Temple and Schur bounds for Fe₄ as a sulfide-bridged cubane

Sites 1, 2, 3 are Fe³⁺ (s = 5/2); site 4 is Fe²⁺ (s = 2). H = Σ J Sᵢ·Sⱼ over 6 bonds (model values, cm⁻¹):
J = 300 on 1–3, 2–3
J = 250 on 1–2
J = 130 on 1–4
J = 100 on 2–4
J = 70 on 3–4
Bound E(S), the lowest energy of total spin S, and find the ground state's spin.

Bounds are rounded outwards (lower ones down, upper ones up), and the squared elements w and the terms of Schur's sum are rounded up. Errors and differences come from the printed numbers.

With S(…) summing spins, H is H₀ = 250 S₁·S₂ + 300 S(1,2)·S₃ + 100 S(1,2,3)·S₄ plus V = 30 S₁·S₄ − 30 S₃·S₄. If S(1,2) and S(1,2,3) have spins a and b, H₀ has Kambe's levels ε = −25 a(a+1) + 100 b(b+1) + 50 S(S+1) − 3800. Piece by piece,
  30 S₁·S₄ ≥ −30×2×(5/2 + 1) = −210
  −30 S₃·S₄ ≥ −30×(5/2)×2 = −150
So V ≥ −210 − 150 = −360.

By Weyl, a sector's nth level is at least its nth ε − 360; ρ is this bound for n = 2. Its first Kambe state has ⟨H⟩ = η ≥ E, where each bond of V adds J × projection factors × the dot product of the groups it joins. V's squared elements w to other states follow from 6j symbols, and only nonzero ones are listed. Temple gives E ≥ η − Σw/(ρ − η) if η < ρ. The Schur complement gives E ≥ L if L < ρ and Σ w/(ε − 360 − L) ≤ η − L.

S = 1/2, 10 multiplets: (a, b) = (4, 3/2) at ε = −3887.5, (3, 3/2) at −3687.5, (5, 5/2) at −3637.5, (2, 3/2) at −3537.5, …
  η = −3887.5 + 30×(−9/2) − 30×(−1)×(−9/2) = −4157.5, and ρ = −4047.5.
  To (3, 3/2) at −3687.5: w = 30²×27/7 < 3472
  To (5, 5/2) at −3637.5: w = 30²×11/18 = 550
  To (4, 5/2) at −3387.5: w = (30 + 2×30)²×1/2 = 4050
  To (3, 5/2) at −3187.5: w = 30²×2/63 < 28.58
  Temple: E ≥ −4157.5 − 8100.58/110 ≥ −4231.2.
  Schur: L = −4193.3 works, as 3472/145.8 + 550/195.8 + 4050/445.8 + 28.58/645.8 ≤ 23.82 + 2.81 + 9.09 + 0.05 = 35.77 ≤ 35.8.

S = 3/2, 17 multiplets: (a, b) = (3, 1/2) at ε = −3837.5, (4, 3/2) at −3737.5, (2, 1/2) at −3687.5, (3, 3/2) at −3537.5, …
  η = −3837.5 + 30×(4/3)×(−3/2) − 30×(−5/3)×(−3/2) = −3972.5, and ρ = −4097.5.
  To (4, 3/2) at −3737.5: w = 30²×30/7 < 3858
  To (2, 1/2) at −3687.5: w = 30²×27/4 = 6075
  To (3, 3/2) at −3537.5: w = (30 + 2×30)²×5/2 = 20250
  To (2, 3/2) at −3387.5: w = 30²×27/28 < 867.9
  Temple fails, as η ≥ ρ.
  Schur: L = −4162.8 works, as 3858/65.3 + 6075/115.3 + 20250/265.3 + 867.9/415.3 ≤ 59.09 + 52.69 + 76.33 + 2.09 = 190.2 ≤ 190.3.

Diagonalization certifies −4173.7799 ≤ E(1/2) ≤ −4173.7798. Errors from that upper end, relative to η − E ≈ −4157.5 + 4173.7798 = 16.2798, with Schur and Ritz keeping the lowest Kambe states exactly:
  Weyl: ≥ −4247.5 (453%)
  Temple: ≥ −4231.2 (353%)
  1 state: ≥ −4193.3 (120%), ≤ −4157.5 (100%)
  2 states: ≥ −4177.8 (25%), ≤ −4165.6 (50%)
  3 states: ≥ −4176.5 (17%), ≤ −4168.3 (34%)
  5 states: ≥ −4176.1 (14%), ≤ −4168.5 (32%)
  9 states: ≥ −4173.7799 (<0.01%), ≤ −4173.7798 (<0.01%)
Second-order perturbation theory, −4157.5 − 3472/200 − 550/250 − 4050/500 − 28.58/700 ≈ −4185.2, is too low by 70% of η − E.

For other spins Weyl gives E(5/2) ≥ −3947.5 from (3, 1/2), E(7/2) ≥ −3497.5 from (4, 3/2), E(9/2) ≥ −2797.5 from (5, 5/2), and no less for the rest. So S = 1/2 is lowest, by between −4162.8 + 4173.7798 = 10.9798 and −3972.5 + 4173.7799 = 201.2799 cm⁻¹.